Weighted clusters for the spin-1/2 Heisenberg model on a bond-depleted triangular lattice, J = (1, 0.2)

Spins 1/2 sit on an infinite triangular lattice with 1/4 of its bonds removed. Its 2D cell has four sites (A, B1 to B3), and B1(0,−1) is B1 shifted by (0,−1) cells. Each cell's nine bonds form two symmetry classes:
class 1, J₁ = 1: B1–B2, B1–B3, B2–B3 (making triangles)
class 2, J₂ = 0.2: A–B1, A–B1(0,−1), A–B2, A–B2(−1,0), A–B3(−1,0), A–B3(0,−1) (making a connected net)
H = Σ J Sᵢ·Sⱼ counts each bond once, with ħ = 1. Bound the ground-state energy per site, e.

Bounds are rounded outwards (lower ones down, upper ones up), and a tiny safety margin can shift even round values. Gaps and percentages come from the printed numbers.

Let c₁, c₂ be the means of ⟨S·S⟩ over each class. Then e = 0.75 c₁ + 0.3 c₂. Adding angular momenta shows 3c₁ ≥ −3/4 on a triangle (B1, B2, B3) and c₁ + 2c₂ ≥ −3/4 on a triangle (A, B1, B2). Multiplying by 0.2 and 0.15 and summing gives e ≥ −0.2625.

Any state bounds e from above. These repeat a unit along the given cell vectors, perhaps with commuting or disjoint gates on top, so that interval arithmetic can evaluate them on the infinite lattice.
optimized unit | repeated by | e ≤
twelve unentangled spins | (1,1) (1,−2) | −0.1312
twelve spins with 27 commuting gates exp(−iθSᶻSᶻ), one a bond, in local axes | (1,1) (1,−2) | −0.2246
one 12-site cluster | (1,1) (1,−2) | −0.2419
two 12-site clusters joined by six 4-site gates | (3,−3) (1,1) | −0.2421

For Anderson's cluster bound, spread one cell's total couplings, 3 for c₁ and 1.2 for c₂, over the matching terms in a cluster, to make an operator W. Averaged over its symmetry copies, ⟨W⟩ = 4e in the ground state, so e ≥ λ/4 for its lowest eigenvalue λ. The weights can be tuned, and other terms added with weights that cancel over equivalent places, since neither changes that average. These are five of 46 clusters tried with tuned weights, each the best trade-off of bound and simplicity in its size range, except V, picked as a weaker contrast:
I, B1 with two of its four neighbours and one further site: B1, B2, B3, A(1,0)
II, a triangle with five of its seven neighbours: A, B1, B2, B3, B3(−1,0), B3(0,−1), B1(0,−1), B2(−1,0)
III, A with its six neighbours and three further sites: A, B1, B2, B1(0,−1), B2(−1,0), B3(−1,0), B3(0,−1), B3, B1(−1,0), B2(0,−1)
IV, a triangle with its seven neighbours and two further sites: A, B1, B2, B3, A(1,0), A(0,1), B3(−1,0), B3(0,−1), B1(0,−1), B2(−1,0), B1(−1,0), B2(0,−1)
V, A with its six neighbours and six further sites: A, B1, B2, B1(0,−1), B2(−1,0), B3(−1,0), B3(0,−1), A(1,0), A(−1,0), A(0,1), A(0,−1), A(1,−1), A(−1,1)

The table has certified lower bounds on e, with the number of free weights in brackets. The gap is from a row's best bound to the best trial state's energy, relative to that energy's magnitude, 0.2421.
cluster | sites | bonds by class | equal weights | tuned weights | added pair terms | added four-site terms | gap | seconds
I | 4 | 3+2 | −0.3376 | −0.2626 (1) | none free | none free | 8.5% | <0.1
II | 8 | 5+6 | −0.3876 | −0.2490 (4) | −0.2483 (8) | −0.2473 (43) | 2.1% | 0.3
III | 10 | 9+6 | −0.2740 | −0.2468 (1) | none free | none free | 1.9% | 0.2
IV | 12 | 9+10 | −0.2659 | −0.2468 (8) | −0.2468 (21) | not run | 1.9% | 0.7
V | 13 | 3+12 | −0.5688 | −0.5626 (1) | −0.5626 (3) | −0.5626 (9) | 132% | 1
On III, tuned weights close 85% of the gap from −0.2740, added pair terms none and added four-site terms none. The 12 sites of IV beat the 13 of V by 0.3158.

Number the sites of III from 1 to 10. Each row's terms share its weight evenly.
for | terms | equal weight | mean in a ground state of that W | tuned weight
c₁ | 2–3, 4–7, 5–6 | 1 | 0.250 | 1.148
c₁ | 2–8, 3–8, 4–10, 5–9, 6–9, 7–10 | 2 | −0.495 | 1.852
c₂ | 1–2, 1–3, 1–4, 1–5, 1–6, 1–7 | 1.2 | −0.296 | 1.2
Equal weights let c₁ be −0.495 on 2–8 but 0.250 on the equivalent 2–3. Tuning gives these two terms the weights 0.31 and 0.38, and both means become −0.249 in a mixture of the tuned W's lowest states. For total Sᶻ = 0, 1, 2, 3, 4, W's lowest levels are −0.9870, −0.9870, −0.8610, −0.2240, 0.2968, and no other sector goes below the least of them. With these rounded weights, interval Cholesky factorization proves W ≥ −0.9871, so e ≥ −0.2468.

So −0.2468 ≤ e ≤ −0.2421, which is 0.1109 to 0.1156 below the unentangled state's −0.1312. Diagonalizing 20 sites with periods (2,−3) (1,1) gives an uncertified −0.2448.
uncertified mean | optimum of cluster III | best trial state | difference × coefficient in e
c₁ | −0.2490 | −0.2497 | −0.0005
c₂ | −0.1998 | −0.1828 | 0.0051
The last column adds up to 0.0046, which differs from cluster III's gap of 0.0047 owing to rounding.

Retuning cluster IV, without added terms, at other values of J₂ gives these bounds, beside its uncertified means:
J₂ | e ≥ | c₁ | c₂
−0.4 | −0.2501 | −0.24 | 0.12
−0.2 | −0.2166 | −0.25 | 0.11
0 | −0.1876 | −0.25 | −0.04
0.4 | −0.3072 | −0.25 | −0.20
0.6 | −0.3683 | −0.25 | −0.20
1 | −0.4925 | −0.24 | −0.21
Used as a trial state at another J₂, the original ground state has energy e + (1.5 c₂)(J₂ − 0.2), which can't be below that row's bound. Since e ≤ −0.2421, J₂ = 1 gives c₂ ≥ (−0.4925 + 0.2421)/1.2 ≥ −0.209 and J₂ = 0 gives c₂ ≤ (−0.1876 + 0.2421)/(−0.3) ≤ −0.181.